Is there a complete gap above band 1 of a hexagonal lattice with plane group p3?

An atom in the infinite continuum has H = −∇² + V with

V = 0.8 [sin x − sin y − sin(x − y)] + 0.5 [sin(2x − y) − sin(x − 2y) − sin(x + y)].

The coordinates are the phases bᵢ·r of the cell's reciprocal basis, so ∇² = ∂x² + ∂x∂y + ∂y², with energies in units of ħ²b₁²/2m. Reciprocal vectors G = (h, j) have integer entries, and |G|² = h² + hj + j². Bound Δ = min E₂(k) − max E₁(k), over the whole Brillouin zone of the primitive cell.

Bounds are rounded outwards (lower ones down, upper ones up), and squared distances are rounded up. Percentages and bounds on Δ come from the printed numbers, unless marked “before rounding” or “by slope”.

Term by term V ≥ −(0.8×3 + 0.5×3) = −3.9, and subdividing the cell proves V ≥ v = −2.08. Treated as separate oscillators (uncertified), the wells give Δ ≈ 1.4.

well at (in units of π) | per primitive cell | V | curvatures κ | quanta √(2κ) | lowest level
(4/3, 2/3) | 1 | −2.08 | 1.04, 1.04 | 1.44, 1.44 | −0.64

Symmetry and time reversal leave 1/6 of the zone, a triangle with corners Γ = (0, 0), K′ = (2/3, −1/3) and K = (1/3, 1/3), where |k|² ≤ 1/3. Plane waves up to a cutoff give upper bounds. On the rest H(k) ≥ d(G) = (|G| − |k|max)² − 2.08. If every d exceeds 0.3, subtracting Σ V|G⟩⟨G|V/(d − 0.3) over them (Schur) gives a lower matrix, whose levels below 0.3 are lower bounds at every k. Where a coarse search puts the edges, the two matrices give:

G² up to | waves | least d | E₁ at K′ | E₂ at K′
3 | 13 | (√4 − 0.577)² − 2.08 ≈ −0.1 | ≤ −0.744, no lower bound | ≤ 0.100, no lower bound
4 | 19 | (√7 − 0.577)² − 2.08 ≈ 2.2 | [−0.868, −0.801] | [−0.074, 0.007]
13 | 55 | (√16 − 0.577)² − 2.08 ≈ 9.6 | [−0.822638, −0.822547] | [−0.02125, −0.02111]

With 55 waves, the symmetry points and corners show that Δ ≤ −0.021 + 0.823 = 0.802:

k | levels for V = 0 | E₁ | E₂
Γ | 0, 1 (×6) | [−0.846, −0.845] | [0.165, 0.166]
M = (1/2, 0) | 1/4 (×2) | [−0.826, −0.825] | [−0.020, −0.018]
K′ | 1/3 (×3) | [−0.823, −0.822] | [−0.022, −0.021]

In between, use that H(k) − |k|² is affine in k. Cut the domain into six cells and freeze the lowest state of each centre. Its energy is at least E₁ and convex in k, so the corners prove E₁ ≤ −0.788:

corners | top Ritz value there
Γ, (1/3, −1/6), (1/6, 1/6) | −0.822, −0.808, −0.808
(1/6, 1/6), (1/3, −1/6), (1/3, 1/12) | −0.818, −0.806, −0.818
(1/6, 1/6), (1/3, 1/12), K | −0.815, −0.819, −0.788
(1/3, −1/6), (1/2, 0), (1/3, 1/12) | −0.803, −0.806, −0.819
(1/3, −1/6), K′, (1/2, 0) | −0.802, −0.792, −0.797
(1/3, 1/12), (1/2, 0), K | −0.817, −0.809, −0.791

For E₂, cut the domain afresh, and in each cell add to the lower matrix a large multiple of the projector on the centre's lowest state. That has rank one, so the least eigenvalue μ is still at most E₂. For any point c, μ − |k − c|² is concave in k, so its least value at the corners bounds the whole cell. With rounded entries this gives E₂ ≥ −0.056:

corners | μ there | c | squared distance to c | least difference
Γ, (1/3, −1/6), (1/6, 1/6) | 0.146, 0.026, 0.020 | (0.24, 0.01) | 0.061, 0.024, 0.019 | 0.001
(1/6, 1/6), (1/3, −1/6), (1/3, 1/12) | 0.035, 0.034, −0.008 | (0.33, 0.04) | 0.023, 0.043, 0.003 | −0.011
(1/6, 1/6), (1/3, 1/12), K | 0.025, −0.002, −0.039 | (0.33, 0.28) | 0.059, 0.039, 0.004 | −0.043
(1/3, −1/6), (1/2, 0), (1/3, 1/12) | 0.027, −0.035, −0.002 | (0.48, −0.02) | 0.065, 0.002, 0.018 | −0.038
(1/3, −1/6), K′, (1/2, 0) | 0.015, −0.035, −0.031 | (0.59, −0.17) | 0.066, 0.021, 0.022 | −0.056
(1/3, 1/12), (1/2, 0), K | −0.009, −0.020, −0.036 | (0.4, 0.2) | 0.026, 0.030, 0.014 | −0.050

Conversely, E₁ ≥ −0.822638 at K′ and E₂ ≤ −0.02111 there too, so Δ ≤ 0.801528. The slack is the distance to that, as a share of its size. Now bisect the worst cell repeatedly, each half keeping its parent's bound if that is better. Here the corner values and distances aren't rounded. For comparison, the last column uses only that √(E + 2.08) has slope at most 1 in k, with at least as many cells.

cells | max E₁ ≤ | min E₂ ≥ | Δ ≥ | slack | time | Δ ≥, by slope
1 + 1 | −0.709 | −0.162 | 0.547 | 32% | 9 ms | −0.865
6 + 6 | −0.788 | −0.054 | 0.734 | 8.4% | 66 ms | −0.080
24 + 24 | −0.814 | −0.026 | 0.788 | 1.7% | 0.3 s | 0.360
100 + 100 | −0.82209 | −0.02125 | 0.80084 | 0.086% | 1.3 s | 0.585
400 + 100 | −0.82254 | −0.02125 | 0.80129 | 0.030% | 2.7 s | 0.696

So 0.80129 ≤ Δ ≤ 0.801528, and the gap is complete. Before rounding, the cutoff's uncertainty in the two levels behind the upper bound makes up nearly all of this interval. Discarding the cells whose bounds rule them out puts the maximum within 0.11 of K and the minimum within 0.13 of K′, up to symmetry. The oscillator estimate is about 1.7 times the gap.

The same proof at other depths gives:

V scaled by | max E₁ | min E₂ | Δ
0.25 | [0.116, 0.118] | [0.288, 0.290] | [0.170, 0.174]
0.5 | [−0.162, −0.160] | [0.241, 0.244] | [0.401, 0.406]
0.75 | [−0.480, −0.476] | [0.134, 0.139] | [0.610, 0.619]
1 | [−0.822638, −0.82254] | [−0.02125, −0.02111] | [0.80129, 0.801528]